⁴⁶V in the d3/2–f7/2 shell model with a surface delta force

⁴⁶V is modelled as seven protons and seven neutrons outside an inert ³²S core, in the finite basis of the orbits 0d3/2 and 0f7/2 at ε = 0 and 2.9 MeV. They interact only through the surface delta force −4πA δ(Ω₁₂), with all radial integrals set to 1 and A = 0.4 MeV for pairs of isospin 0 and 0.6 MeV for isospin 1. Bound the ground-state energy E, the lowest of 48,872 levels.

Bounds are rounded outwards (lower ones down, upper ones up). Gaps come from the printed numbers.

Diagonal elements of the interaction V, in MeV:
d3/2–d3/2, J = 0…3: −1.20, −0.48, −0.24, −0.48
d3/2–f7/2, J = 2…5: −1.37, −0.46, −0.30, −0.58 (T = 0) and 0, −0.23, 0, −0.73 (T = 1)
f7/2–f7/2, J = 0…7: −2.40, −0.84, −0.57, −0.39, −0.28, −0.38, −0.14, −0.65
Between J = 0 pairs in d3/2, f7/2, V ≈ [−1.20, −1.70; −1.70, −2.40].

Average over all determinants of protons (d3/2)⁴ (f7/2)³, neutrons (d3/2)⁴ (f7/2)³. Pair counts times means of the unrounded V, isospin 0 then 1, are 10·(−0.480) + 18·(−0.400) for d3/2–d3/2, 12·(−0.600) + 36·(−0.300) for d3/2–f7/2 and 5.0625·(−0.533) + 9.9375·(−0.343) for f7/2–f7/2. With Σε = 17.4, this centroid gives E ≤ −18.70.

H is the sum over 91 pairs of V + (ε₁ + ε₂)/13, whose lowest eigenvalues, with their (J, T), are at least −3.316 (0⁺, 1), −1.149 (2⁻, 0), −0.990 (1⁺, 0) and −0.558 (2⁺, 1). So E ≥ 91·(−3.316) ≥ −301.76. By Yang's bound one pair state holds at most 14·12/(2·24) = 7/2 pairs, so filling the multiplets gives E ≥ (21/2)·(−3.316) + (35/2)·(−1.149) + (21/2)·(−0.990) + (105/2)·(−0.558) ≥ −94.62.

Minimizing ⟨H⟩ over two-body density matrices that obey necessary conditions gives a lower bound. Coupled to good angular momentum, the matrix has 24 entries. D, Q and G require ⟨O†O⟩ ≥ 0 for O = aa, a†a† and a†a, and T1 and T2 require ⟨O†O + OO†⟩ ≥ 0 for a†a†a† and a†a†a, in blocks labelled by the rank, parity and isospin of O. Where a row's optimum clearly violates a block not yet imposed, one is named.
conditions | blocks, largest size | E ≥ | gap | violated eigenvalue | time
D | 16, 2 | −301.70 | 3836% | G(1⁺, 0): −8.2 | 7 ms
DQ | 32, 2 | −154.02 | 1782% | G(1⁺, 0): −3.7 | 20 ms
DG | 40, 2 | −29.18 | 46% | Q(0⁺, 1): −0.10 | 20 ms
DQG | 56, 2 | −28.92 | 42% | T2(3/2⁻, 1/2): −0.21 | 20 ms
+T1 | 89, 7 | −28.76 | 40% | T2(3/2⁻, 1/2): −0.13 | 50 ms
+T2 | 128, 20 | −27.22 | 18% | – | 0.2 s
From above, Hartree–Fock (0.1 s) gives −20.95 and diagonalization in the better parity sector (24,440 states, 1 s) gives −25.89. So −27.22 ≤ E ≤ −25.89 MeV, with the lower bound from the +T2 row, whose own certificate isn't printed. Gaps to that upper bound are shares of 7.19 MeV, the trial state's gain below the centroid.

In the trial state, the DQG certificate's squares make up its gap of 3.03 MeV (G 86%, D 10%, Q 4%). Of its 24 G blocks, these matter most. Listed, from unrounded values, are the lowest eigenvalue at the DQ optimum, the MeV lost if the block is dropped, its squares' value in the trial state, and the main transitions in its leading square.
block | eigenvalue | loss | value | transitions
(0⁺, 1) | 1.31 | 8.6 | 0.80 | 64% f7/2→f7/2, 36% d3/2→d3/2
(3⁺, 0) | −3.69 | 3.0 | 0.05 | 84% f7/2→f7/2, 16% d3/2→d3/2
(5⁺, 0) | −3.69 | 2.6 | 0.05 | 100% f7/2→f7/2
(1⁺, 0) | −3.69 | 2.2 | 0.02 | 74% f7/2→f7/2, 26% d3/2→d3/2
(2⁻, 1) | −0.77 | 1.3 | 0.66 | 86% f7/2→d3/2, 14% d3/2→f7/2
(1⁺, 1) | −0.92 | 1.2 | 0.72 | 64% f7/2→f7/2, 36% d3/2→d3/2
(2⁻, 0) | −3.10 | 1.1 | 0.06 | 85% f7/2→d3/2, 15% d3/2→f7/2
(4⁻, 0) | −3.10 | 0.84 | 0.05 | 95% f7/2→d3/2, 5% d3/2→f7/2

The orbits' occupations (uncertified), and the number of pairs in the fullest J = 0 isotriplet, with I the total spin:
optimum | d3/2 | f7/2 | pairs | ⟨I²⟩
DQ | 5.39 | 8.61 | 45.44 | −1009.2
DQG | 6.93 | 7.07 | 4.21 | 0.0
+T1 | 7.02 | 6.98 | 4.18 | 0.0
+T2 | 7.31 | 6.69 | 3.87 | 1.2
Hartree–Fock | 8.00 | 6.00 | 3.00 | 30.5
diagonalization | 7.37 | 6.63 | 3.74 | 0

Neighbouring nuclei, with the same H, have these two lower bounds and upper bound:
nucleus | DQG | +T2, proton number fixed exactly | E ≤
⁴⁴V | −23.22 | −21.27 | −19.21
⁴⁵V | −26.11 | −24.15 | −22.53
⁴⁶V | −28.92 | −26.95 | −25.89
⁴⁷V | −31.33 | −29.24 | −27.61
⁴⁸V | −33.49 | −31.48 | −29.53
For ⁴⁶V itself, fixing the proton number sharpens the result to E ≥ −26.95 MeV. Removing a neutron from ⁴⁶V changes E by 1.74 to 4.42 MeV. E(⁴⁵V) + E(⁴⁷V) − 2E(⁴⁶V) is between −1.61 and 3.76, which leaves its sign open.